Free energy of the Ising antiferromagnet on the bilayer trellis lattice with two types of bond

The infinite bilayer trellis lattice has sites A, B, C and D in each cell (x,y). With a bare letter meaning cell 0, the bonds of type 1 are the translates of A–A(1,0), A–C, A–C(−1,0), A–C(0,−1), B–B(1,0), B–D, B–D(−1,0), B–D(0,−1), C–C(1,0) and D–D(1,0); those of type 2 are the translates of A–B and C–D. Each site has a spin + or −, and δᵢⱼ is 1 for equal spins and 0 otherwise. The Boltzmann weight has a factor (10/11)^δᵢⱼ for each bond of type 1 and (2/5)^δᵢⱼ for each bond of type 2. Up to a shift of the energy's zero, that is H = −ΣJσᵢσⱼ with βJ₁ = −0.048 and βJ₂ = −0.458. Z sums these weights on a box of N sites with free boundaries. Bound p = lim (ln Z)/N, which is −βf per site.

Bounds are rounded outwards (lower ones down, upper ones up). Gaps and percentages come from the printed numbers.

The best product state found is uniform. By Gibbs–Bogoliubov, p is at least any state's entropy plus its mean log weight, here ln 2 + (5/4) ln(10/11) + (1/4) ln(2/5), so p ≥ 0.3449.

Order the sites by y, then x, then letter, and write the weight as a product of one factor W per site, which depends on that site and on a few earlier ones, its shield. Summing over the last site turns its W into a number R(shield), and so on backwards, so each site multiplies Z by between min R and max R. Moving a positive factor from some sites in one W to their translates in another leaves p unchanged, and can make R more even. Each site is numbered 0, and its shield 1, 2, … is the first k of its list, but always includes those before the semicolon, with which it interacts.
A: C(−1,0), A(−1,0), C(0,−1); D(−1,0), B(−1,0), D(0,−1), C(1,−1), D(1,−1), C(2,−1), D(2,−1)
B: A, D(−1,0), B(−1,0), D(0,−1); D(1,−1), C(−1,0), C(1,−1), D(2,−1), C(2,−1), D(3,−1)
C: A, C(−1,0); B, D(−1,0), C(1,−1), D(1,−1), C(2,−1), D(2,−1), C(3,−1), D(3,−1)
D: C, B, D(−1,0); D(1,−1), A, C(1,−1), D(2,−1), C(2,−1), C(−1,0), D(3,−1)
Shield states are listed up to reversing all spins.

With nothing moved, only the sites that interact with site 0 matter.
A: W = (10/11)^(δ₀₁ + δ₀₂ + δ₀₃), so R(+++) = 0.751 + 1 = 1.751, R(++−) = R(+−+) = R(+−−) = 0.8264 + 0.9091 ≈ 1.736.
B: W = (10/11)^(δ₀₂ + δ₀₃ + δ₀₄) · (2/5)^δ₀₁, so R(++++) = 0.301 + 1 = 1.301, R(+++−) = R(++−+) = R(+−++) = 0.331 + 0.909 = 1.240, R(++−−) = R(+−+−) = R(+−−+) = 0.364 + 0.826 = 1.190, R(+−−−) = 0.400 + 0.751 = 1.151.
C: W = (10/11)^(δ₀₁ + δ₀₂), so R(++) = 100/121 + 1 = 221/121, R(+−) = 2×10/11 = 20/11.
D: W = (10/11)^(δ₀₂ + δ₀₃) · (2/5)^δ₀₁, so R(+++) = 40/121 + 1 = 161/121, R(++−) = R(+−+) = 4/11 + 10/11 = 14/11, R(+−−) = 2/5 + 100/121 = 742/605.
Hence, rounding outwards, 1.735 × 1.151 × 20/11 × 742/605 ≤ e^(4p) ≤ 1.752 × 1.301 × 221/121 × 161/121, and 0.373 ≤ p ≤ 0.428.

At k = 3, move factors from 1,2 of D to 0,3 of C.
A: W = (10/11)^(δ₀₁ + δ₀₂ + δ₀₃), so R(+++) = 0.751 + 1 = 1.751, R(++−) = R(+−+) = R(+−−) = 0.8264 + 0.9091 ≈ 1.736.
B: W = (10/11)^(δ₀₂ + δ₀₃ + δ₀₄) · (2/5)^δ₀₁, so R(++++) = 0.301 + 1 = 1.301, R(+++−) = R(++−+) = R(+−++) = 0.331 + 0.909 = 1.240, R(++−−) = R(+−+−) = R(+−−+) = 0.364 + 0.826 = 1.190, R(+−−−) = 0.400 + 0.751 = 1.151.
C: W = (10/11)^(δ₀₁ + δ₀₂) · (20/19)^δ₀₃, so R(+++) = 0.870 + 1 = 1.870, R(++−) = 0.826 + 1.053 = 1.879, R(+−+) = R(+−−) = 0.957 + 0.909 = 1.866.
D: W = (10/11)^(δ₀₂ + δ₀₃) · (2/5)^δ₀₁ · (19/20)^δ₁₂, so R(+++) = 0.314 + 0.950 = 1.264, R(++−) = 0.345 + 0.864 = 1.209, R(+−+) = 0.364 + 0.909 = 1.273, R(+−−) = 0.400 + 0.826 = 1.226.
Hence, rounding outwards, 1.735 × 1.151 × 1.866 × 1.209 ≤ e^(4p) ≤ 1.752 × 1.301 × 1.880 × 1.273, and 0.376 ≤ p ≤ 0.425.

At k = 4, move factors from 1,2 of B to 0,4 of A; 2,3 of B to 0,2 of D; 1,2 of D to 0,3 of C and 1,3 of D to 0,4 of C.
A: W = (10/11)^(δ₀₁ + δ₀₂ + δ₀₃) · (24/23)^δ₀₄, so R(++++) = 0.784 + 1 = 1.784, R(+++−) = 0.7513 + 1.0435 ≈ 1.795, R(++−+) = R(+−++) = R(+−−−) = 0.862 + 0.909 = 1.771, R(++−−) = R(+−+−) = R(+−−+) = 0.826 + 0.949 = 1.775.
B: W = (10/11)^(δ₀₂ + δ₀₃ + δ₀₄) · (2/5)^δ₀₁ · (23/24)^δ₁₂ · (106/107)^δ₂₃, so R(++++) = 1.235, R(+++−) = 1.177, R(++−+) = 1.188, R(++−−) = 0.348 + 0.792 = 1.140, R(+−++) = 0.331 + 0.909 = 1.240, R(+−+−) = 1.190, R(+−−+) = 1.179, R(+−−−) = 1.141.
C: W = (10/11)^(δ₀₁ + δ₀₂) · (25/24)^δ₀₃ · (23/22)^δ₀₄, so R(++++) = 0.900 + 1 = 1.900, R(+++−) = 0.861 + 1.045 = 1.906, R(++−+) = 0.864 + 1.042 = 1.906, R(++−−) = 0.826 + 1.089 = 1.915, R(+−++) = R(+−−−) = 0.990 + 0.909 = 1.899, R(+−+−) = R(+−−+) = 0.947 + 0.950 = 1.897.
D: W = (10/11)^(δ₀₂ + δ₀₃) · (2/5)^δ₀₁ · (107/106)^δ₀₂ · (24/25)^δ₁₂ · (22/23)^δ₁₃, so R(++++) = R(+++−) = 0.3064 + 0.9183 ≈ 1.225, R(++−+) = R(++−−) = 0.352 + 0.873 = 1.225, R(+−++) = R(+−+−) = 0.348 + 0.878 = 1.226, R(+−−+) = R(+−−−) = 0.400 + 0.834 = 1.234.
Hence, rounding outwards, 1.771 × 1.140 × 1.897 × 1.224 ≤ e^(4p) ≤ 1.795 × 1.240 × 1.916 × 1.235, and 0.386 ≤ p ≤ 0.416.

Next, arbitrary moved factors are optimized for each side separately, the lower one by a local search. The upper bound is then the Markov entropy decomposition, which replaces the entropy per site by that of a site given its shield. Gaps are relative to Δ = p − 0.3449, the gain over uniformly random states, which is 0.0540 at the midpoint of the best bounds.
k | shield states | p ≥ | p ≤ | gap/Δ | time
2 | 18 | 0.379 | 0.415 | 67% | 0.07 s
3 | 20 | 0.383 | 0.415 | 59% | 0.07 s
4 | 32 | 0.388 | 0.410 | 41% | 0.09 s
5 | 64 | 0.392 | 0.405 | 24% | 0.1 s
6 | 128 | 0.3979 | 0.3998 | 3.5% | 0.1 s
7 | 256 | 0.39855 | 0.39921 | 1.2% | 0.2 s
8 | 512 | 0.39881 | 0.39895 | 0.26% | 0.3 s
9 | 1,024 | 0.398855 | 0.398908 | 0.098% | 0.8 s
10 | 2,048 | 0.398874 | 0.398889 | 0.028% | 5 s

The Bethe approximation, 0.39851, lies 0.67% of Δ below the best lower bound. At k = 8, the upper bound is 0.428 with nothing moved, no better with one-site factors, 0.39897 with pairs, no better with triples and 0.39895 with four-site factors, as with all factors.

The local distribution that attains the k = 10 upper bound has, uncertified, ⟨δᵢⱼ⟩ = 0.474 on type 1 and ⟨δᵢⱼ⟩ = 0.284 on type 2, against 0.500 and 0.500 in the product state. With the weight (2/5)^(δᵢⱼ) changed to w^(δᵢⱼ), the bounds on p are these.
w | product state ≥ | k = 8 ≥ | k = 8 ≤
1/6 | 0.127 | 0.30844 | 0.30867
1/4 | 0.227 | 0.34258 | 0.34276
1/3 | 0.299 | 0.37458 | 0.37473
2/5 | 0.344 | 0.39881 | 0.39895
1/2 | 0.400 | 0.43314 | 0.43325
3/5 | 0.446 | 0.465293 | 0.465378
3/4 | 0.502 | 0.510000 | 0.510067